Casimir bounds for Cr₅V₅ as a ring of 5 with a dangling site on each vertex

Sites 1…5 are Cr³⁺ (s = 3/2); sites 6…10 are V⁴⁺ (s = 1/2). H = Σ J Sᵢ·Sⱼ over 10 bonds (model values, cm⁻¹):
J = 20 on 1–6, 2–7, 3–8, 4–9, 5–10
J = 4 on 1–2, 1–5, 2–3, 3–4, 4–5
Bound E₀, the lowest of its 32,768 energies, by splitting H into solvable pieces.

Bounds are rounded outwards (lower ones down, upper ones up). Gaps, the slack and its shares come from the printed numbers.

If H is a sum of pieces, E₀ is at least the sum of their lowest eigenvalues. S(A) sums the spins on the sites A, so S(A)² = Σ s(s+1) + 2Σ Sᵢ·Sⱼ. Two such spins of sizes a and b, coupled to c (written a ⊗ b → c), have S(A)·S(B) = [c(c+1) − a(a+1) − b(b+1)]/2. Images are under the 10 symmetries generated by (2 5)(3 4)(7 10)(8 9) and (1 2 3 4 5)(6 7 8 9 10).

Minimizing each bond, E₀ ≥ −5×4×(3/2)×(3/2 + 1) − 5×20×(1/2)×(3/2 + 1) = −200. That would need S₁·S(2,5,6) = −2×3.75 − 1.25 = −8.75, below its minimum −6.75.

A star is a site with some of its neighbours. A linear program shares the couplings among stars:
  2 S₁·S(2,5,6) ≥ −2×(3/2)×(7/2 + 1) = −13.5; likewise S₂·S(1,3,7), S₃·S(2,4,8), S₄·S(3,5,9) and S₅·S(1,4,10)
  18 S₁·S₆ ≥ −18×(1/2)×(3/2 + 1) = −22.5; likewise S₂·S₇, S₃·S₈, S₄·S₉ and S₅·S₁₀
Pairs in several pieces get their full J: 2×2 = 4 on 1–2; 18 + 2 = 20 on 1–6 (and pairs equivalent by symmetry). So E₀ ≥ −5×13.5 − 5×22.5 = −180.

S(A)², S(B)² and S(A)·S(B) commute, so mixed pieces are solvable too, bonded or not:
  0.15 S(6,7,8,9)·S(1…5,10) + 0.05 S(6,7,8,9)² + 0.1 S(1…5,10)² is least at 2 ⊗ 2 → 0: 0.15×(−6) + 0.05×6 + 0.1×6 = 0 [5 images]
  −0.8 S₆·S(2,3,4,5,7,8,9,10) + 0.175 S(2,3,4,5,7,8,9,10)² is least at 1/2 ⊗ 1 → 3/2: −0.8×0.5 + 0.175×2 = −0.05 [5 images]
  −1.3 S₁·S(3,4,8,9) + 0.975 S(3,4,8,9)² is least at 3/2 ⊗ 1 → 5/2: −1.3×1.5 + 0.975×2 = 0 [5 images]
  −S₆·S(2,5,7,10) + 0.125 S(2,5,7,10)² is least at 1/2 ⊗ 2 → 5/2: −1 + 0.125×6 = −0.25 [5 images]
  −0.15 S₆·S(2,5,8,9) ≥ −0.15×(1/2)×4 = −0.3; likewise S₇·S(1,3,9,10), S₈·S(2,4,6,10), S₉·S(3,5,6,7) and S₁₀·S(1,4,7,8)
  −1.85 S₆·S(2,5) + 0.15 S(2,5)² is least at 1/2 ⊗ 3 → 7/2: −1.85×1.5 + 0.15×12 = −0.975 [5 images]
  13.4 S₁·S₆ ≥ −13.4×(1/2)×(3/2 + 1) = −16.75; likewise S₂·S₇, S₃·S₈, S₄·S₉ and S₅·S₁₀
Pairs in several pieces get their full J: 1.95 + 3×0.35 + 5×0.2 = 4 on 1–2; 3×0.35 + 0.3 + 0.25 + 5×0.2 − 2×1.3 = 0 on 1–3; 13.4 + 2×1.95 + 4×0.35 + 2×0.25 + 0.2 + 4×0.15 = 20 on 1–6; 1.95 + 3×0.35 + 0.2 + 4×0.15 − 0.15 − 0.8 − 1 − 1.85 = 0 on 1–7; 3×0.35 + 0.25 + 0.2 + 4×0.15 − 0.8 − 1.3 = 0 on 1–8; 1.95 + 3×0.35 + 2×0.15 + 3×0.1 − 2×0.8 − 2×1 = 0 on 6–7; 3×0.35 + 0.25 + 2×0.15 + 3×0.1 − 2×0.15 − 2×0.8 = 0 on 6–8 (and pairs equivalent by symmetry). Subtract the squares' s(s+1) terms, 16×0.75 + 18.5×3.75 = 81.375. So E₀ ≥ −5×0.05 − 5×0.25 − 5×0.3 − 5×0.975 − 5×16.75 − 81.375 = −173.

Any state's mean energy bounds E₀ from above. A collinear state with 2, 4, 5, 6, 8 down frustrates 4–5 and gives −5×15 − 4×9 + 9 = −102. In a coupled state Sᵢ acts as gᵢS(A) (projection theorem), with g = 1 at first. Joining A to B adds the energy K times the product S(A)·S(B), where K = Σ J gᵢgⱼ over the bonds between them:
  S₁ with S₆, 3/2 ⊗ 1/2 → 1: product (2 − 3.75 − 0.75)/2 = −1.25, K = 20, energy −25; g scales by (3.75 − 1.25)/2 = 5/4 and −1/4.
  S₅ with S₁₀, 3/2 ⊗ 1/2 → 1: product (2 − 3.75 − 0.75)/2 = −1.25, K = 20, energy −25; g scales by (3.75 − 1.25)/2 = 5/4 and −1/4.
  S₄ with S₉, 3/2 ⊗ 1/2 → 1: product (2 − 3.75 − 0.75)/2 = −1.25, K = 20, energy −25; g scales by (3.75 − 1.25)/2 = 5/4 and −1/4.
  S(4,9) with S(5,10), 1 ⊗ 1 → 1: product (2 − 2 − 2)/2 = −1, K = 4×(5/4)×(5/4) = 6.25, energy −6.25; g scales by 1/2 and 1/2.
  S₃ with S₈, 3/2 ⊗ 1/2 → 1: product (2 − 3.75 − 0.75)/2 = −1.25, K = 20, energy −25; g scales by (3.75 − 1.25)/2 = 5/4 and −1/4.
  S(1,6) with S(3,8), 1 ⊗ 1 → 2: product (6 − 2 − 2)/2 = 1, K = 0, energy 0; g scales by 1/2 and 1/2.
  S(1,3,6,8) with S(4,5,9,10), 2 ⊗ 1 → 1: product (2 − 6 − 2)/2 = −3, K = 2×4×(5/8)×(5/8) = 3.125, energy −9.375; g scales by (6 − 3)/2 = 3/2 and −1/2.
  S₂ with S₇, 3/2 ⊗ 1/2 → 1: product (2 − 3.75 − 0.75)/2 = −1.25, K = 20, energy −25; g scales by (3.75 − 1.25)/2 = 5/4 and −1/4.
  S(1,3,4,5,6,8,9,10) with S(2,7), 1 ⊗ 1 → 0: product (0 − 2 − 2)/2 = −2, K = 2×4×(15/16)×(5/4) = 9.375, energy −18.75.
So E₀ ≤ −5×25 − 6.25 − 9.375 − 18.75 = −159.375, with S = 0.

method | certified E₀ | relative gap to −166.92
10 bonds | ≥ −200.00 | 20%
+ 20 stars | ≥ −180.00 | 7.8%
35 pieces as above | ≥ −173.00 | 3.6%
best mixed pieces found (0.2 s) | ≥ −172.54 | 3.4%
SDP, ⟨O†O⟩ ≥ 0 for O linear in the spins (7 moments, <0.1 s) | ≥ −228.39 | 37%
SDP, O quadratic (103 moments, 0.1 s) | ≥ −167.23 | 0.19%
collinear | ≤ −102.00 | 39%
coupled | ≤ −159.37 | 4.5%
diagonalization (blocks ≤ 970, 1 s) | −166.93 to −166.92 | 0

Uncertified ⟨Sᵢ·Sⱼ⟩, averaged over images, in the ground state (coupled state in brackets): −2.14 (−1.72) on 1–2, −1.24 (−1.25) on 1–6. The last split's slack, −166.92 + 173 = 6.08, divides among its pieces by how far their means in that state (from unrounded correlations) exceed their minima:
piece | mean | minimum | share with images
−1.85 S₆·S(2,5) + 0.15 S(2,5)² | −0.467 | −0.975 | 42%
−1.3 S₁·S(3,4,8,9) + 0.975 S(3,4,8,9)² | 0.313 | 0 | 26%
−0.15 S₆·S(2,5,8,9) | −0.154 | −0.3 | 12%
13.4 S₁·S₆ | −16.63 | −16.75 | 10%
−S₆·S(2,5,7,10) + 0.125 S(2,5,7,10)² | −0.135 | −0.25 | 9%
−0.8 S₆·S(2,3,4,5,7,8,9,10) + 0.175 S(2,3,4,5,7,8,9,10)² | −0.040 | −0.05 | 1%
0.15 S(6,7,8,9)·S(1…5,10) + 0.05 S(6,7,8,9)² + 0.1 S(1…5,10)² | 0 | 0 | 0%

Diagonalization finds S = 0 for the ground state. It puts other total spins, led by 1, above −161.45, so at least 5.47 cm⁻¹ higher.